Periodic minorants for the fluxonium potential φ² + 6 cos φ − 0.6 cos 2φ

A Josephson junction shunted by an inductor, at half a flux quantum, has H = 4n² + V in units of its charging energy, with V = φ² + 6 cos φ − 0.6 cos 2φ. Here n = −i d/dφ, and φ runs over the whole line. Bound the two lowest levels, E₀ and E₁.

Bounds, including those on π² and E₁ − E₀, are rounded outwards (lower ones down, upper ones up). Gaps come from the printed numbers.

Replacing the cosines by −6.6 leaves an oscillator of frequency 4, so E₀ ≥ −4.60 and E₁ ≥ −0.60. To do better, take a whole number M, put z = cos(φ/M), and keep the first J of the positive terms in φ² = M²[2(1 − z) + (1/3)(1 − z)² + (4/45)(1 − z)³ + …], for |φ| ≤ πM. Neumann cuts at ±πM only lower the levels, so in each parity the lesser of the inner level and the least V outside is a lower bound. With M = 2, V > 32.6 outside, as π² > 9.8, and J = 1 gives V ≥ −4.8z⁴ + 16.8z² − 8z + 1.4 inside. The inner problem's lowest even and odd states ψ have the sign of a factor G, so μₜ = ∫zᵗGψ dφ are moments of a positive measure (Handy and Bessis). Write (H − E)Gh(z) = GR, with primes for d/dz. Then ∫GRψ dφ = 0 is their recursion.
For E₀, with G = 1 and μ₀ = 1:
  R = (z² − 1)h″ + zh′ + (−4.8z⁴ + 16.8z² − 8z + 1.4 − E)h
  −4.8μₜ₊₄ + 16.8μₜ₊₂ − 8μₜ₊₁ + [0.2(5t² + 7) − E]μₜ − t(t − 1)μₜ₋₂ = 0
  μ₄ = (7 − 5E − 40μ₁ + 84μ₂)/24
  μ₅ = (12μ₁ − 5Eμ₁ − 40μ₂ + 84μ₃)/24
  μ₆ = (29 − 35E − 280μ₁ + 642μ₂ − 10Eμ₂ − 80μ₃)/48
At E = 3.2,
  h = −z⁶ + 4z⁵ + 4z⁴ − 11z³ − 8z² + 9.66z + 8.19
  h′ = −6z⁵ + 20z⁴ + 16z³ − 33z² − 16z + 9.66
  h″ = −30z⁴ + 80z³ + 48z² − 66z − 16
  R = 4.8z¹⁰ − 19.2z⁹ − 36z⁸ + 128z⁷ + 39.4z⁶ − 170.368z⁵ + 1.088z⁴ + 67.088z³ − 5.288z² − 7.248z + 1.258
R is positive for −1 < z < 1, with minimum 0.018 at z ≈ 0.253. As h > 0 too, the local energy E + R/h exceeds E, and E₀ > 3.2 (Barta).
For E₁, with G = sin(φ/4) and μ₀ = 1:
  R = (z² − 1)h″ + (2z + 1)h′ + (−4.8z⁴ + 16.8z² − 8z + 1.65 − E)h
  −4.8μₜ₊₄ + 16.8μₜ₊₂ − 8μₜ₊₁ + [0.05(20t² + 20t + 33) − E]μₜ + tμₜ₋₁ − t(t − 1)μₜ₋₂ = 0
  μ₄ = (33 − 20E − 160μ₁ + 336μ₂)/96
  μ₅ = (20 + 73μ₁ − 20Eμ₁ − 160μ₂ + 336μ₃)/96
  μ₆ = (151 − 140E − 1040μ₁ + 2658μ₂ − 40Eμ₂ − 320μ₃)/192
At E = 3.67,
  h = z⁶ + 50z⁵ − 140z³ − 30z² + 162z + 104
  h′ = 6z⁵ + 250z⁴ − 420z² − 60z + 162
  h″ = 30z⁴ + 1000z³ − 840z − 60
  R = −4.8z¹⁰ − 240z⁹ + 16.8z⁸ + 1504z⁷ − 216.02z⁶ − 1724.6z⁵ + 336.8z⁴ + 564.4z³ − 88.2z² − 55.24z + 11.92
R is positive for −1 < z < 1, with minimum 1.1 at z ≈ 0.262. Also h > 0, so E₁ > 3.67.

The table has the best bounds found for other M and J too, each with an exactly checked h. Diagonalization guides the choice of M, E and the highest moment, and the times leave out the lower orders run first. The gap is from E₀'s lower bound to its best upper bound, which is given below, relative to E₁ − E₀ ≈ 0.728.

M | J | highest moment in either parity | E₀ ≥ | E₁ ≥ | gap | seconds
2 | 1 | 12 | 3.32 | 3.76 | 0.95 | 0.2
2 | 2 | 16 | 3.85 | 4.49 | 0.22 | 0.3
3 | 1 | 20 | 3.73 | 4.32 | 0.38 | 0.4
3 | 3 | 24 | 4.0042 | 4.7284 | 0.0074 | 0.6
4 | 4 | 32 | 4.00946 | 4.73723 | 1.9×10⁻⁴ | 1
5 | 8 | 40 | 4.00959583 | 4.73746465 | 3.0×10⁻⁷ | 3

For M = 3 and J = 3 the potential is −19.2z⁶ + 28.8z⁴ + 23.2z³ − 5.4z² − 44.4z + 22.4. Moments up to z⁸, z¹², z¹⁶, z²⁰ and z²⁴ give E₀ ≥ 1.4, 3.90, 3.994, 4.0037 and 4.0042.

From above, a Gaussian of variance v, and φ times it, have the energies
  1/v + v + 6 exp(−0.5v) − 0.6 exp(−2v)
  3/v + 3v + 6(1 − v) exp(−0.5v) − 0.6(1 − 4v) exp(−2v)

oscillator states of each parity | v | E₀ ≤ | E₁ ≤
1 | 2 | 4.70 | 5.37
4 | 0.7 | 4.0108 | 4.7391
12 | 0.7 | 4.00959606 | 4.73746495
45 | 0.4 | 4.00959605 | 4.73746494

So the best bounds put the transition energy E₁ − E₀ in [0.72786860, 0.72786911].